When does the truncated Coulomb potential first bind in four dimensions, ℓ = 0? Pointwise and averaged bounds

Take H = −∇² − g v(r) (ħ = 1, mass ½) in the continuum in four dimensions, with v(r) = 1/r for r < 1 and v = 0 beyond. Bound states with ℓ = 0 appear at g = g₁, g₂, …. Write the radial function at zero energy as f, and bound g₁ by iterating from f₀ = 1. Compare the start 1 − r²/2, and the case of ℓ = 1.

Bounds are rounded outwards (lower ones down, upper ones up), and Temple's parameter ρ is rounded down. Errors and gaps come from the printed numbers.

Let h = Gf be the bounded solution of −h″ − 3h′/r = v f on r ≤ 1 with h′(1) = −2h(1), which joins on to the radial function 1/r² outside. G has a positive kernel and eigenvalues 1/gⱼ, so g₁ lies between the extremes of f/Gf for any positive f (Collatz–Wielandt). Put fₙ₊₁ = Gfₙ.

v f₀ = 1/r
f₁ = 1/2 − r/3
f₀/f₁ has its minimum 1/(1/2) = 2 at r = 0, and has its maximum 1/(1/6) = 6 at r = 1. Indeed f₀ − 2f₁ = 2r/3 ≥ 0.
v f₁ = 1/(2r) − 1/3
f₂ = 1/6 − r/6 + r²/24
f₁/f₂ has its minimum (1/2)/(1/6) = 3 at r = 0, and has its maximum (1/6)/(1/24) = 4 at r = 1. Indeed f₁ − 3f₂ = r(4 − 3r)/24 ≥ 0.
v f₂ = 1/(6r) − 1/6 + r/24
f₃ = 7/144 − r/18 + r²/48 − r³/360
f₂/f₃ has its minimum (1/6)/(7/144) = 24/7 ≈ 3.4286 at r = 0, and has its maximum (1/24)/(1/90) = 15/4 = 3.75 at r = 1. Then f₄ is found in the same way, but not written out.

G is symmetric, so aᵢ₊ⱼ = ∫₀¹ r³ v fᵢ fⱼ dr depends only on i + j, and each aₖ/aₖ₊₁ is a Rayleigh quotient above g₁.
a₀ = 1/3 ≈ 0.3333333
a₁ = 1/6 − 1/12 = 1/12 ≈ 0.08333333, a₀/a₁ = 4
a₂ = 1/18 − 1/24 + 1/120 = 1/45 ≈ 0.02222222, a₁/a₂ = 15/4 = 3.75
a₃ = 7/432 − 1/72 + 1/240 − 1/2160 = 13/2160 ≈ 0.006018519, a₂/a₃ = 48/13 ≈ 3.692308
a₄ = 13/2880 − 7/1728 + 1/720 − 1/4320 + 1/60480 = 11/6720 ≈ 0.001636905, a₃/a₄ = 364/99 ≈ 3.676768

Temple's inequality needs a number ρ ≤ g₂. Here Tr G = ∫₀¹ r v dr/2 = 1/2 = 0.5, so g₁ ≤ a₁/a₂ ≤ 3.75 gives g₂ ≥ 1/(1/2 − 1/3.75) ≥ 4.28. Likewise Tr G² = 1/12 ≈ 0.083333 gives g₂ ≥ 9.04. With ρ = 9.04, g₁ ≥ (ρaₖ₊₁ − aₖ)/(ρaₖ₊₂ − aₖ₊₁) if the numerator is positive, and k = 0 gives about 0.420000/0.117556. The row for fₙ gives the extremes of fₙ₋₁/fₙ, and then Temple's lower and Rayleigh's upper bound from the unrounded moments up to a₂ₙ, each pair with its relative gap.

iterate | least ratio | greatest | gap/g₁ | Temple | Rayleigh | gap/g₁
f₁ | 2.00 | 6.00 | 109% | 3.572 | 3.750 | 4.8%
f₂ | 3.00 | 4.00 | 27% | 3.6661 | 3.6768 | 0.29%
f₃ | 3.42 | 3.750 | 9.0% | 3.67015 | 3.67104 | 0.024%
f₄ | 3.589 | 3.693 | 2.8% | 3.670463 | 3.670541 | 0.0021%

A validated node count gives 3.6704926 < g₁ < 3.6704927, and g₂ ≈ 12.30. Measured from the middle of that interval, the last step divided the least ratio's error by 3.1 and Rayleigh's by 11. Knowing g₂ ≥ 12.3 would raise Temple's bound at f₂ to 3.67014, and cut its error from 0.12% to 0.0096%.

Starting instead from f₀ = 1 − r²/2:
v f₀ = 1/r − r/2
f₁ = 5/12 − r/3 + r³/30
f₀/f₁ has its minimum 1/(5/12) = 12/5 = 2.4 at r = 0, and has its maximum (1/2)/(7/60) = 30/7 ≈ 4.2857 at r = 1. Indeed f₀ − (12/5)f₁ = r(40 − 25r − 4r²)/50 ≥ 0.
v f₁ = 5/(12r) − 1/3 + r²/30
f₂ = 31/240 − 5r/36 + r²/24 − r⁴/720
f₁/f₂ has its minimum (5/12)/(31/240) = 100/31 ≈ 3.2258 at r = 0, and has its maximum (7/60)/(11/360) = 42/11 ≈ 3.8182 at r = 1.
a₀ = 1/3 − 1/5 + 1/28 = 71/420 ≈ 0.1690476
a₁ = 5/36 − 1/12 − 1/24 + 1/30 − 1/480 = 13/288 ≈ 0.04513889, a₀/a₁ = 1704/455 ≈ 3.745055
a₂ = 31/720 − 5/144 − 11/2400 + 5/432 − 1/315 + 1/12960 = 2773/226800 ≈ 0.01222663, a₁/a₂ = 20475/5546 ≈ 3.691850
So a₁/a₂ gives g₁ ≤ 3.692, an error of 0.59% instead of 2.2%, and f₁/f₂ lies between 3.22 and 3.82, a gap of 16% instead of 27%.

For ℓ = 1, the radial function is r f, −h″ − 5h′/r = v f with h′(1) = −4h(1), and aᵢ₊ⱼ = ∫₀¹ r⁵ v fᵢ fⱼ dr. From f₀ = 1:
v f₀ = 1/r
f₁ = 1/4 − r/5
f₀/f₁ has its minimum 1/(1/4) = 4 at r = 0, and has its maximum 1/(1/20) = 20 at r = 1. Indeed f₀ − 4f₁ = 4r/5 ≥ 0.
v f₁ = 1/(4r) − 1/5
f₂ = 3/80 − r/20 + r²/60
f₁/f₂ has its minimum (1/4)/(3/80) = 20/3 ≈ 6.6667 at r = 0, and has its maximum (1/20)/(1/240) = 12 at r = 1. Indeed f₁ − (20/3)f₂ = r(6 − 5r)/45 ≥ 0.
a₀ = 1/5 = 0.2
a₁ = 1/20 − 1/30 = 1/60 ≈ 0.01666667, a₀/a₁ = 12
a₂ = 3/400 − 1/120 + 1/420 = 13/8400 ≈ 0.001547619, a₁/a₂ = 140/13 ≈ 10.76923
a₃ = 13/14400 − 1/800 + 1/1680 − 1/10080 = 1/6720 ≈ 0.0001488095, a₂/a₃ = 52/5 = 10.4
a₄ = 197/2016000 − 13/86400 + 1/11200 − 1/40320 + 1/362880 = 263/18144000 ≈ 0.00001449515, a₃/a₄ = 2700/263 ≈ 10.26616
Tr G² = 1/80 = 0.0125 and g₁ ≤ a₁/a₂ ≤ 10.77 allow ρ = 16. Temple's quotient at f₂ is about 0.000833333/0.0000831129, so the moments give 10.02 ≤ g₁ ≤ 10.267, while f₁/f₂ lies between 6.6 and 12.0. These gaps are 2.4% and 53% of the node count's g₁ ≈ 10.18.